Weighted Anderson clusters for the spin-1 Heisenberg chain of linked isosceles triangles

Each cell n ∈ ℤ has spins aₙ, bₙ and cₙ of length 1 (ħ = 1), and

H = Σₙ [aₙ·bₙ + bₙ·cₙ + 0.5 aₙ·cₙ + 2 cₙ·aₙ₊₁].

Bound the ground-state energy per cell, e, by sharing each coupling among its copies in a finite cluster, equally and then optimally.

Gaps come from the printed, rounded bounds.

If the translates of K add up to H, then e is at least K's lowest level. All bounds are verified and rounded outwards. On the consecutive sites b₁, c₁, a₂, b₂, c₂, a₃ (written b₁…a₃), equal shares give

K = a₂·b₂ + (1/2) (b₁·c₁ + b₂·c₂ + a₂·c₂) + c₁·a₂ + c₂·a₃.

The lowest sectors of K begin at −5.845 for total spin 0 (15 multiplets), −5.608 for 1 (36), −4.884 for 2 (40) and −3.718 for 3 (29). So e ≥ −5.845.

The lowest multiplet has ⟨b₁·c₁⟩ = −1.60 and ⟨b₂·c₂⟩ = −0.26; ⟨c₁·a₂⟩ = −1.36 and ⟨c₂·a₃⟩ = −1.97. To first order, moving part of a positive coupling to a copy with a higher mean raises the level. Optimizing and rounding gives

K = a₂·b₂ + b₂·c₂ + 0.5 a₂·c₂ + 1.25 c₁·a₂ + 0.75 c₂·a₃.

The lowest sectors of K begin at −5.5555 for total spin 0, −5.5555 for 1, −5.5555 for 2 and −4.227 for 3. So e ≥ −5.556. These shares leave b₁ out altogether. This cluster's −5.532 in the table below uses the shares before rounding.

Matrix-product states of bond dimension χ give e ≤ −5.152 (χ = 2), −5.350 (χ = 4), −5.446 (χ = 8) and −5.447 (χ = 16 to 48). For 8 of the 15 clusters tried, picked by their results, the table has the lower bound with equal shares, that level's total spin, and the bound with optimized shares. A gap is the distance to −5.447 as a fraction of |e| ≈ 5.447.

cluster | spins | states | equal shares | total spin | gap | optimized | gap | time
a₁…a₂ | 4 | 81 | −6.141 | 0 | 13% | −6.141 | 13% | 0.01 s
c₁…a₃ | 5 | 243 | −5.532 | 1 | 1.6% | −5.532 | 1.6% | 0.01 s
b₁…a₃ | 6 | 729 | −5.845 | 0 | 7.3% | −5.532 | 1.6% | 0.04 s
a₁…a₃ | 7 | 2187 | −5.652 | 1 | 3.8% | −5.496 | 0.90% | 0.07 s
b₁…b₃ | 7 | 2187 | −5.582 | 0 | 2.5% | −5.480 | 0.61% | 0.03 s
c₁…c₃ | 7 | 2187 | −5.652 | 1 | 3.8% | −5.496 | 0.90% | 0.07 s
a₁…b₃ | 8 | 6561 | −5.581 | 0 | 2.5% | −5.474 | 0.50% | 0.3 s
b₁…a₄ | 9 | 19683 | −5.569 | 1 | 2.2% | −5.465 | 0.33% | 0.7 s

So −5.465 ≤ e ≤ −5.447. The lower bound comes from the row b₁…a₄, whose shares are listed below. The cluster a₁…a₃, which cuts c₀·a₁ on the left and a₃·b₃, a₃·c₃ on the right, leaves an optimized gap of 0.049, which is 1.5 times the 0.033 of b₁…b₃, which cuts a₁·b₁, a₁·c₁ on the left and b₃·c₃, a₃·c₃ on the right. On b₁…b₃ optimizing gains 0.102. With the rest kept equal, reweighting aₙ·bₙ and bₙ·cₙ alone recovers over 99.9% of the unrounded gain; cₙ·aₙ₊₁ alone, under 0.1%.

On b₁…a₄, the rounded shares below, listed from left to right, prove e ≥ −5.465. At the optimum, some state of the lowest level gives all copies of a term one mean. The means are uncertified.

term | copies' means at equal shares | new shares | common mean at the optimum | trial state
aₙ·bₙ | −1.36, −1.33 | 0.52, 0.48 | −1.185 | −1.178
bₙ·cₙ | −1.41, −1.09, −0.64 | 0.14, 0.59, 0.27 | −1.175 | −1.178
aₙ·cₙ | 0.45, 0.17 | 0.31, 0.19 | 0.397 | 0.394
cₙ·aₙ₊₁ | −1.52, −1.58, −1.90 | 0.67, 1.11, 0.22 | −1.652 | −1.644

Periodic rings have the uncertified energies per cell −5.5313 for 2 cells (below [−5.465, −5.447]) and −5.4272 for 3 (above).

With coupling J on cₙ·aₙ₊₁, the cluster b₁…a₃ has these rounded best shares. The upper bounds use χ ≤ 16.

J | equal-share bound | shares of bₙ·cₙ | cₙ·aₙ₊₁ | e ≥ | e ≤
0.5 | −3.570 | 0, 1 | 0.25, 0.25 | −3.190 | −3.162
1 | −4.262 | 0, 1 | 0.5, 0.5 | −3.930 | −3.880
3 | −7.557 | 0, 1 | 1.75, 1.25 | −7.270 | −7.152
4 | −9.338 | 0, 1 | 2.25, 1.75 | −9.066 | −8.948